Building the Kantorovich potential of three electrons on 6 sites of a face-centred cubic lattice

A finite lattice model has three electrons, at most one per site. With coordinates in units of 1/√2, the sites are A (0,0,0), B (1,0,1), C (0,1,1), D (0,0,2), E (1,1,2), F (0,2,2). The Coulomb pair energy 60/r is rounded to w = 60, 42, 35, 30 at squared distances r² = 1, 2, 3, 4. The mean occupations are ρ = A 0.55, B 0.85, C 0.7, D 0.3, E 0.3, F 0.3. A plan is a mixture of configurations (lists of occupied sites) with these means, and V is the least mean repulsion of any plan. No quantum state with these occupations has less.

The pair energies are
   B  C  D  E  F
A 60 60 42 35 30
B    60 60 60 35
C       60 60 60
D          60 42
E             60

Given any potential u on the sites, call a configuration's repulsion minus its sum of u its net energy. If c is the lowest of the 20 net energies, averaging gives V ≥ c + Σ u_i ρ_i. Start from the Fermi–Amaldi potential, 2/3 of Σ_{j≠i} w_ij ρ_j, rounded: u = A 83, B 81, C 92, D 98, E 99, F 79. The lowest is ADF, with c = 114 − 83 − 98 − 79 = −146, so V ≥ −146 + 261.7 = 115.7.

If every lowest configuration has at most k electrons in a set S, but ρ(S) > k, raising u on S by δ gains δ(ρ(S) − k), until a fuller configuration ties. Each step scans many sets for an S with a large gain. It lists the configurations that are lowest, then one that ties with them soonest and its present net energy.
1. S = ABC has ρ = 2.1 but gets 1 from ADF. ACE has 2 there, at 155 − 83 − 92 − 99 = −119, so δ = 27. Now u = (110, 108, 119, 98, 99, 79), c = −173, V ≥ 145.4.
2. S = BCDEF has ρ = 2.45 but gets 2 from ACE, ADF. BCF has 3 there, at 155 − 108 − 119 − 79 = −151, so δ = 22. Now u = (110, 130, 141, 120, 121, 101), c = −217, V ≥ 155.3.
3. S = ABCD has ρ = 2.4 but gets 2 from ACE, ADF, BCF. BCD has 3 there, at 180 − 130 − 141 − 120 = −211, so δ = 6. Now u = (116, 136, 147, 126, 121, 101), c = −229, V ≥ 157.7.
4. S = ABC has ρ = 2.1 but gets at most 2 from ACE, ADF, BCD, BCF. ABC has 3 there, at 180 − 116 − 136 − 147 = −219, so δ = 10. Now u = (126, 146, 157, 126, 121, 101), c = −249, V ≥ 158.7.
5. S = BE has ρ = 1.15 but gets 1 from ABC, ACE, BCD, BCF. BCE has 2 there, at 180 − 146 − 157 − 121 = −244, so δ = 5. Now u = (126, 151, 157, 126, 126, 101), c = −254, V ≥ 159.45.
6. S = ABDEF has ρ = 2.3 but gets 2 from ABC, ACE, BCD, BCE, BCF. ABF has 3 there, at 125 − 126 − 151 − 101 = −253, so δ = 1. Now u = (127, 152, 157, 127, 127, 102), c = −256, V ≥ 159.75.

The lowest configurations can now be mixed into ρ, and such a plan attains the bound:
probability | configuration | repulsion | sum of u
0.3 | ABF | 60 + 30 + 35 = 125 | 381
0.3 | BCD | 60 + 60 + 60 = 180 | 436
0.15 | ACE | 60 + 35 + 60 = 155 | 411
0.15 | BCE | 60 + 60 + 60 = 180 | 436
0.1 | ABC | 60 + 60 + 60 = 180 | 436
Hence V = 0.3·125 + 0.3·180 + 0.15·155 + 0.15·180 + 0.1·180 = 159.75, which is 36.66 below the mean field, Σ_{i<j} w_ij ρ_i ρ_j = 196.41. Relative to that 36.66, the gap was 120% initially, 39% after step 1, 5.6% after step 3 and 0.82% after step 5.